How many bosons? The ground state of the Bose–Hubbard model on a triangle

The bonds ⟨ij⟩ are 1–2, 1–3, 2–3. Any number N of bosons have H = −Σ t(bᵢ†bⱼ + bⱼ†bᵢ) + Σ U nᵢ(nᵢ − 1)/2 − μN. Enclose the lowest eigenvalue E₀ for
  (a) t = 1; U = 16; μ = 18
  (b) t = 3; U = 6; μ = −3

Bounds are rounded outwards (lower ones down, upper ones up). Percentages come from the rounded numbers as printed.

(a) For positive ψ and no positive off-diagonal element, the least ratio Hψ/ψ is a lower bound (Barta). For one boson, the hopping maps (1, 1, 1) to (−2, −2, −2), so it gives each boson at least −2. The energy is thus at least −20N plus 16 times the number of pairs that share a site when the bosons are spread evenly. For N = 0, 1, 2, … that is 0, −20, −40, −60, −64, −68, −72, −60, −48, −36, and this convex bound rises from there. Within each sector below, H is written without −μN, and E(N) is its lowest level.

Take N = 6. Use the symmetric wavefunction ψ of the N positions, labelled by the sites' occupations. A hop from a site with n bosons then carries a factor n. No off-diagonal element is positive, so by Perron–Frobenius some ground state is nonnegative and has every symmetry. Up to the site permutations (1 2 3) and (1 2), the amplitudes (with their weights) are ψ₁ on 600 (3), ψ₂ on 510 (36), ψ₃ on 420 (90), ψ₄ on 411 (90), ψ₅ on 330 (60), ψ₆ on 321 (360), ψ₇ on 222 (90). The weight w counts the configurations that share an amplitude, times N!/Π nᵢ!. H is symmetric for the squared norm Σ wψ², and ⟨H⟩ = Σ wψ(Hψ)/Σ wψ². On the amplitudes, H acts as
  (Hψ)₁ = 240ψ₁ − 12ψ₂
  (Hψ)₂ = −ψ₁ + 159ψ₂ − 5ψ₃ − 5ψ₄
  (Hψ)₃ = −2ψ₂ + 112ψ₃ − 2ψ₄ − 4ψ₅ − 4ψ₆
  (Hψ)₄ = −2ψ₂ − 2ψ₃ + 96ψ₄ − 8ψ₆
  (Hψ)₅ = −6ψ₃ + 96ψ₅ − 6ψ₆
  (Hψ)₆ = −ψ₃ − 2ψ₄ − ψ₅ + 59ψ₆ − 3ψ₇
  (Hψ)₇ = −12ψ₆ + 48ψ₇
ψ = (1, 1, 1, 2, 2, 9, 39) gives Hψ = (228, 143, 62, 116, 132, 407, 1764), with ratios of about 228, 143, 62, 58, 66, 45.22, 45.23. The least gives E(6) ≥ 407/9 ≥ 45.2222, and ⟨H⟩ = (684 + 5148 + 5580 + 20880 + 15840 + 1318680 + 6191640)/(3 + 36 + 90 + 360 + 240 + 29160 + 136890) ≤ 45.3202. With μ that is [−62.7778, −62.6798].

Take N = 5. The amplitudes (with their weights) are ψ₁ on 500 (3), ψ₂ on 410 (30), ψ₃ on 320 (60), ψ₄ on 311 (60), ψ₅ on 221 (90). Now
  (Hψ)₁ = 160ψ₁ − 10ψ₂
  (Hψ)₂ = −ψ₁ + 95ψ₂ − 4ψ₃ − 4ψ₄
  (Hψ)₃ = −2ψ₂ + 61ψ₃ − 2ψ₄ − 3ψ₅
  (Hψ)₄ = −2ψ₂ − 2ψ₃ + 48ψ₄ − 6ψ₅
  (Hψ)₅ = −2ψ₃ − 4ψ₄ + 28ψ₅
ψ = (1, 1, 4, 11, 37) gives Hψ = (150, 34, 109, 296, 984), with ratios of about 150, 34, 27.25, 26.91, 26.59. The least gives E(5) ≥ 984/37 ≥ 26.5945, and ⟨H⟩ = (450 + 1020 + 26160 + 195360 + 3276720)/(3 + 30 + 960 + 7260 + 123210) ≤ 26.6213. With μ that is [−63.4055, −63.3787].

Take N = 4. The amplitudes (with their weights) are ψ₁ on 400 (3), ψ₂ on 310 (24), ψ₃ on 220 (18), ψ₄ on 211 (36). Now
  (Hψ)₁ = 96ψ₁ − 8ψ₂
  (Hψ)₂ = −ψ₁ + 47ψ₂ − 3ψ₃ − 3ψ₄
  (Hψ)₃ = −4ψ₂ + 32ψ₃ − 4ψ₄
  (Hψ)₄ = −2ψ₂ − 2ψ₃ + 12ψ₄
ψ = (1, 4, 8, 37) gives Hψ = (64, 52, 92, 420), with ratios of about 64, 13, 11.5, 11.35. The least gives E(4) ≥ 420/37 ≥ 11.3513, and ⟨H⟩ = (192 + 4992 + 13248 + 559440)/(3 + 384 + 1152 + 49284) ≤ 11.3703. With μ that is [−60.6487, −60.6297].

Every untreated N is above −63.3787 by the first list. Comparing the intervals, the ground state has N = 5.

Hence −63.4055 ≤ E₀ ≤ −63.3787, a gap of 0.042% of the trial energy's depth below the vacuum (at 0). Numerically (uncertified) E₀ ≈ −63.3820, so the lower bound has 88% of the slack.

(b) For one boson, the hopping maps (1, 1, 1) to (−6, −6, −6), so it gives each boson at least −6. The energy is thus at least −3N plus 6 times the number of pairs that share a site when the bosons are spread evenly. For N = 0, 1, 2, … that is 0, −3, −6, −9, −6, −3, 0, and this convex bound rises from there.

Take N = 3. Up to the site permutations (1 2 3) and (1 2), the amplitudes (with their weights) are ψ₁ on 300 (3), ψ₂ on 210 (18), ψ₃ on 111 (6). Now
  (Hψ)₁ = 18ψ₁ − 18ψ₂
  (Hψ)₂ = −3ψ₁ − 3ψ₂ − 6ψ₃
  (Hψ)₃ = −18ψ₂
ψ = (17, 29, 40) gives Hψ = (−216, −378, −522), with ratios of about −12.71, −13.03, −13.05. The least gives E(3) ≥ −13.05, and ⟨H⟩ = (−11016 − 197316 − 125280)/(867 + 15138 + 9600) ≤ −13.0291. With μ that is [−4.05, −4.0291].

Take N = 2. The amplitudes (with their weights) are ψ₁ on 200 (3), ψ₂ on 110 (6). Now
  (Hψ)₁ = 6ψ₁ − 12ψ₂
  (Hψ)₂ = −6ψ₁ − 6ψ₂
ψ = (11, 15) gives Hψ = (−114, −156), with ratios of about −10.36, −10.4. The least gives E(2) ≥ −52/5 = −10.4, and ⟨H⟩ = (−3762 − 14040)/(363 + 1350) = −5934/571 ≤ −10.3922. With μ that is [−4.4, −4.3922].

Take N = 4. The amplitudes (with their weights) are ψ₁ on 400 (3), ψ₂ on 310 (24), ψ₃ on 220 (18), ψ₄ on 211 (36). Now
  (Hψ)₁ = 36ψ₁ − 24ψ₂
  (Hψ)₂ = −3ψ₁ + 15ψ₂ − 9ψ₃ − 9ψ₄
  (Hψ)₃ = −12ψ₂ + 12ψ₃ − 12ψ₄
  (Hψ)₄ = −6ψ₂ − 6ψ₃ − 6ψ₄
ψ = (6, 11, 14, 19) gives Hψ = (−48, −150, −192, −264), with ratios of about −8, −13.64, −13.71, −13.89. The least gives E(4) ≥ −264/19 ≥ −13.8948, and ⟨H⟩ = (−864 − 39600 − 48384 − 180576)/(108 + 2904 + 3528 + 12996) = −5613/407 ≤ −13.7911. With μ that is [−1.8948, −1.7911].

Every untreated N is above −4.3922 by the first list. Comparing the intervals, the ground state has N = 2.

Hence −4.4 ≤ E₀ ≤ −4.3922, a gap of 0.18% of the trial energy's depth below the vacuum (at 0). Numerically E₀ ≈ −4.39230, so the lower bound has 99% of the slack.